Contact forces on a line: energy bounds for ABCD with masses 1 : 1 : 3 : 2

Particles on a continuous line, at zero total momentum, have H = Σpᵢ²/2mᵢ − Σgᵢⱼ δ(xᵢ − xⱼ), with ħ = 1, masses m_A = 1, m_B = 1, m_C = 3 and m_D = 2, and couplings g_AB = 2, g_AC = 2, g_AD = 1, g_BC = 3, g_BD = 2 and g_CD = 0. Bound the bottom E of the spectrum of ABCD, and test its stability.

Bounds given as decimals are rounded outwards (lower ones down, upper ones up), and decimal values of ε down. Percentages come from the printed numbers.

Pairs. If the kinetic energy is shared out as Σaᵢⱼpᵢⱼ², with pᵢⱼ conjugate to xᵢ − xⱼ, each attractive pair contributes at least −g²/4a. With μ the reduced mass, the naive a = 1/(6μ) drops the pairs' overall motion, and Hall and Post's a = (mᵢ + mⱼ)/(2μΣm) does not. Their optimized version also mixes spectators' momenta into each pᵢⱼ (particles are numbered alphabetically). Percentages are gaps to the best upper bound, relative to its size.
The attractive pairs AB, AC, AD, BC and BD get a = (1/3, 2/9, 1/4, 2/9, 1/4) and E ≥ −3 − 9/2 − 1 − 81/8 − 4 = −181/8 (110%), or a = (2/7, 8/21, 9/28, 8/21, 9/28) and E ≥ −7/2 − 21/8 − 7/9 − 189/32 − 28/9 ≥ −15.93 (48%). With p₁₂ = (p₁ − p₂)/2 − (23/228)p₃ − (11/114)p₄, p₁₃ = (p₁ − p₃)/2 − (22/93)p₂ − (1/6)p₄, p₁₄ = (p₁ − p₄)/2 + (1/70)p₂ + (2/35)p₃, p₂₃ = (p₂ − p₃)/2 − (3/20)p₁ − (9/140)p₄ and p₂₄ = (p₂ − p₄)/2 + (13/118)p₁ + (39/236)p₃, the shares can be a = (0.4409, 0.3938, 0.2483, 0.5187, 0.4452), rounded down, and E ≥ −12.40 (15%).

Orderings. Cut space into the orderings of the particles, and split each contact's g into shares y and y′ for the two orderings that meet there. In one ordering, give the particles numbers u that step up by y from left to right. Completing the squares |∂ᵢΨ + 2mᵢuᵢΨ|², with Σmu shifted to 0, absorbs those shares and leaves the energy ε = −2[Σmu² − (Σmu)²/Σm], so E ≥ min ε. One choice is y = g/2. Another is Barta's, 2mᵢuᵢ = −∂ᵢ ln ψ for ψ = exp(−Σκᵢⱼ|xᵢ − xⱼ|) with κ = μg, and then ε is ψ's local energy. Mirror images are counted together.
Here κ = 1 (AB), 3/2 (AC), 2/3 (AD), 9/4 (BC), 4/3 (BD) and 0 (CD).
ordering | ε for y = g/2 | 2mu from ψ | its ε
ABCD | −87/7 | −19/6, −31/12, 15/4, 2 | −421/36
ABDC | −52/7 | −19/6, −31/12, 2, 15/4 | −421/36
ACBD | −160/7 | −19/6, −3/4, 23/12, 2 | −143/18
ACDB | −4 | −19/6, −3/4, −2/3, 55/12 | −283/18
ADBC | −152/7 | −19/6, −2/3, 1/12, 15/4 | −269/36
ADCB | −33/7 | −19/6, −2/3, −3/4, 55/12 | −283/18
BACD | −52/7 | −55/12, −7/6, 15/4, 2 | −523/36
BADC | −27/7 | −55/12, −7/6, 2, 15/4 | −523/36
BCAD | −96/7 | −55/12, 3/4, 11/6, 2 | −239/18
BDAC | −80/7 | −55/12, 2/3, 1/6, 15/4 | −467/36
CABD | −160/7 | −15/4, −1/6, 23/12, 2 | −187/36
CBAD | −171/7 | −15/4, −1/12, 11/6, 2 | −181/36
Halving is limited by CBAD, where u = (0, 3/2, 5/2, 3) and E ≥ −2[53/2 − 10²/7] = −171/7 (127%). Barta's choice is limited by ACDB, and gives E ≥ −283/18 (46%).

Best shares. Maximizing min ε, with y + y′ ≥ g at each contact, is a convex problem, whose solution is rounded here. The last column compares its multipliers with the orderings' probabilities in the best one-term trial state, each rounded so that they add up to 1.
ordering | y | ε | probability
ABCD | 0.53, 1.69, −0.04 | −11.03 | 0.108 / 0.103
ABDC | 0.51, 1.66, 0.04 | −11.01 | 0.066 / 0.062
ACBD | 1.25, 1.31, −0.05 | −11.01 | 0.110 / 0.128
ACDB | 1.25, −0.06, 2.05 | −10.95 | 0.103 / 0.084
ADBC | 1.18, 0.34, 1.01 | −11.01 | 0.072 / 0.078
ADCB | 1.2, 0.06, 1.99 | −11.01 | 0.101 / 0.086
BACD | 1.47, 1.04, −0.05 | −10.97 | 0.089 / 0.078
BADC | 1.49, 0.97, 0.05 | −10.93 | 0.054 / 0.046
BCAD | 1.87, 0.96, −0.2 | −11.05 | 0.101 / 0.099
BDAC | 1.93, 0.03, 0.75 | −11.05 | 0.064 / 0.058
CABD | 0.75, 1.11, 0.07 | −10.99 | 0.064 / 0.088
CBAD | 1.13, 0.89, −0.18 | −10.93 | 0.068 / 0.090
So E ≥ −11.05, and with six decimals in y, E ≥ −11.00 (2.2%, 0.09 s).

Upper bounds. The state exp(−Σ c × gap between neighbours) is continuous if each rate c depends only on the two groups that the gap separates, and an ordering then has weight Π1/c, as does its mirror image.
Barta's ψ has c = 19/6 (A|BCD), 55/12 (B|ACD), 15/4 (C|ABD), 2 (D|ABC), 23/4 (AB|CD), 47/12 (AC|BD) and 23/6 (AD|BC), and the weighted mean of its ε gives E ≤ −10.24. Rates (3.1, 4.1, 4.5, 2.7, 5.6, 4.5, 4.4) give −10.64, and a sum of six such terms gives −10.76 (10 s).

Result. The same method bounds the fragments, whose energies are the break-up thresholds. For the whole cluster, −11.00 ≤ E ≤ −10.76. The thresholds obey E(ABC) ≥ −7.57, E(BCD) ≥ −5.40, E(BC) + E(AD) ≥ −3.71 and E(ABD) ≥ −3.46, and the rest are no lower than the last, so ABCD is stable by at least 3.1.